The ground-state spin of Mn₁₁ as an 11-site fragment of the face-centred cubic lattice

Sites 1, 2, 5, 7, 9 are Mn²⁺ (s = 5/2); sites 3, 4, 6, 8, 10, 11 are Mn³⁺ (s = 2). H = Σ J Sᵢ·Sⱼ over 24 bonds (model values, cm⁻¹):
J = −8 on 3–4, 3–6, 3–8, 4–8, 6–10, 6–11, 8–11, 10–11
J = 6 on 1–3, 1–4, 2–3, 2–4, 3–7, 4–7, 5–6, 5–10, 6–7, 6–9, 7–8, 7–10, 7–11, 9–10
J = 1 on 1–2, 5–9
Without diagonalizing, which total spin from 1/2 to 49/2 has the least energy E(S)? M is the total Sᶻ.

Bounds are rounded outwards (lower ones down, upper ones up). Differences and the percentage come from the printed bounds.

Lieb–Mattis fails on the loop 1–2–3–1, with its 3 antiferromagnetic bonds. A best collinear state turns 3, 4, 6, 8, 10, 11 down and frustrates 1–2, 5–9, for an energy −688.5 + 2×12.5 = −663.5 and |M| = 1/2.

S(A) sums the spins on the sites A, and a ⊗ b → c gives the sizes of two spins and of their sum. In a coupled state Sᵢ acts as gᵢS(A) (projection theorem), with g = 1 at first. Joining A to B adds the energy K times the product S(A)·S(B), where K = Σ J gᵢgⱼ over the bonds between them:
  Align S(1,2,5,9) to 10: g = 1/4, inner bonds 2×1×6.25 = 12.5.
  Align S(3,4,6,8,10,11) to 12: g = 1/6, inner bonds −8×8×4 = −256.
  S(3,4,6,8,10,11) with S₇, 12 ⊗ 5/2 → 19/2: product (99.75 − 156 − 8.75)/2 = −32.5, K = 6×6×(1/6) = 6, energy −195; g scales by (156 − 32.5)/99.75 = 26/21 and −5/21.
  S(1,2,5,9) with S(3,4,6,7,8,10,11), 10 ⊗ 19/2 → 1/2: product (0.75 − 110 − 99.75)/2 = −104.5, K = 8×6×(13/63)×(1/4) = 52/21, energy −5434/21.
So min E ≤ 12.5 − 256 − 195 − 5434/21 = −29285/42, with S = 1/2. A matrix-product state certifies E(1/2) ≤ −706.88. Any sector with a lower bound above that is out.

Split H − 12M into solvable pieces, whose minima add up to a lower bound. M′ is a piece's own M:
  −9 S₃·S₄ is least at 2 ⊗ 2 → 4: 9×(−4) = −36; likewise S₆·S₁₀
  −8 S₃·S₆ is least at 2 ⊗ 2 → 4: 8×(−4) = −32
  −8 S₃·S₈ is least at 2 ⊗ 2 → 4: 8×(−4) = −32; likewise S₆·S₁₁
  −8 S₄·S₈ is least at 2 ⊗ 2 → 4: 8×(−4) = −32; likewise S₁₀·S₁₁
  −8 S₈·S₁₁ is least at 2 ⊗ 2 → 4: 8×(−4) = −32
  3.5 S₇·S(8,11) − 12M′ is least at 5/2 ⊗ 4 → 5/2: 3.5×(−10) − 12×(5/2) = −65
  3.5 S₇·S(3,4,6,10) is least at 5/2 ⊗ 8 → 11/2: 3.5×(−22.5) = −78.75
  2.5 S₇·S(3,4,6,8,10,11) is least at 5/2 ⊗ 12 → 19/2: 2.5×(−32.5) = −81.25
  0.5 S(1,2,3,4)² − 2M′ is least at spin 1: 0.5×2 − 2×1 = −1; likewise S(5,6,9,10)²
  5 S(1,2)·S(3,4) − 10M′ is least at 5 ⊗ 4 → 1: 5×(−24) − 10×1 = −130; likewise S(5,9)·S(6,10)
Bonds in several pieces get their full J: 5 + 1 = 6 on 1–3, 1–4; 1 − 9 = −8 on 3–4; 3.5 + 2.5 = 6 on 3–7, 4–7, 7–8 (and bonds equivalent by symmetry). The pieces' fields total 10 + 2 = 12 on 1…6, 9, 10; 12 on 7, 8, 11. Subtract the squares' s(s+1) terms, 29.5. The sum is −2×36 − 32 − 2×32 − 2×32 − 32 − 65 − 78.75 − 81.25 − 2×1 − 2×130 − 29.5 = −780.5, so at M = S, E(S) ≥ −780.5 + 12S. That reaches −706.88 at S ≈ 6.14, and excludes S ≥ 13/2.

A moment bound minimizes ⟨H⟩ requiring only ⟨O†O⟩ ≥ 0 for spin polynomials O of a given degree (at degree 3, scalars and vectors on connected sites), and that S² acts as S(S+1) in the moments used. Optimality adds two facts about a sector's lowest state: ⟨[H, Sᵢ·Sⱼ×Sₖ]⟩ = 0, and ⟨[O, [H, O]]⟩ ≥ 0 for O = Σ c Sᵢ·Sⱼ. Certified bounds on E(S) (costs are for S = 1/2), with a dash where one wasn't run:
S | multiplets | degree 1 (21 moments, <0.1 s) ≥ | degree 2 (442, 0.3 s) ≥ | + optimality (442, 0.5 s) ≥ | + degree 3 (3264, 14 s) ≥ | trial ≤
1/2 | 320,805 | −974.39 | −707.12 | −707.02 | −706.89 | −706.88
3/2 | 609,740 | −971.36 | −704.22 | −704.13 | −703.83 | −703.81
5/2 | 839,960 | −966.29 | −699.27 | – | – | –
7/2 | 993,620 | −959.16 | −692.27 | – | – | –
9/2 | 1,064,001 | −949.94 | −683.16 | – | – | –
11/2 | 1,055,460 | −938.61 | −671.88 | – | – | –
The spins not listed are already excluded.

Degree 1 removes none; degree 2 removes S = 3/2 to 11/2. E(1/2) is enclosed to 0.01 cm⁻¹ (0.0014% of 706.88). So the ground state has S = 1/2, as the collinear state suggests. The lowest level of another spin lies between −703.83 + 706.88 = 3.05 and −703.81 + 706.89 = 3.08 cm⁻¹ higher.

Uncertified, symmetrized ⟨Sᵢ·Sⱼ⟩ at S = 1/2 in the last relaxation (trial state in brackets), for one bond of each symmetry class: 6.25 (6.25) on 1–2, −5.66 (−5.66) on 1–3, −5.73 (−5.73) on 1–4, 4.00 (4.00) on 3–4, 3.82 (3.82) on 3–6, −5.28 (−5.28) on 3–7, 3.98 (3.98) on 3–8, −5.24 (−5.24) on 4–7, 3.96 (3.96) on 4–8, −5.54 (−5.54) on 7–8, 3.97 (3.97) on 8–11.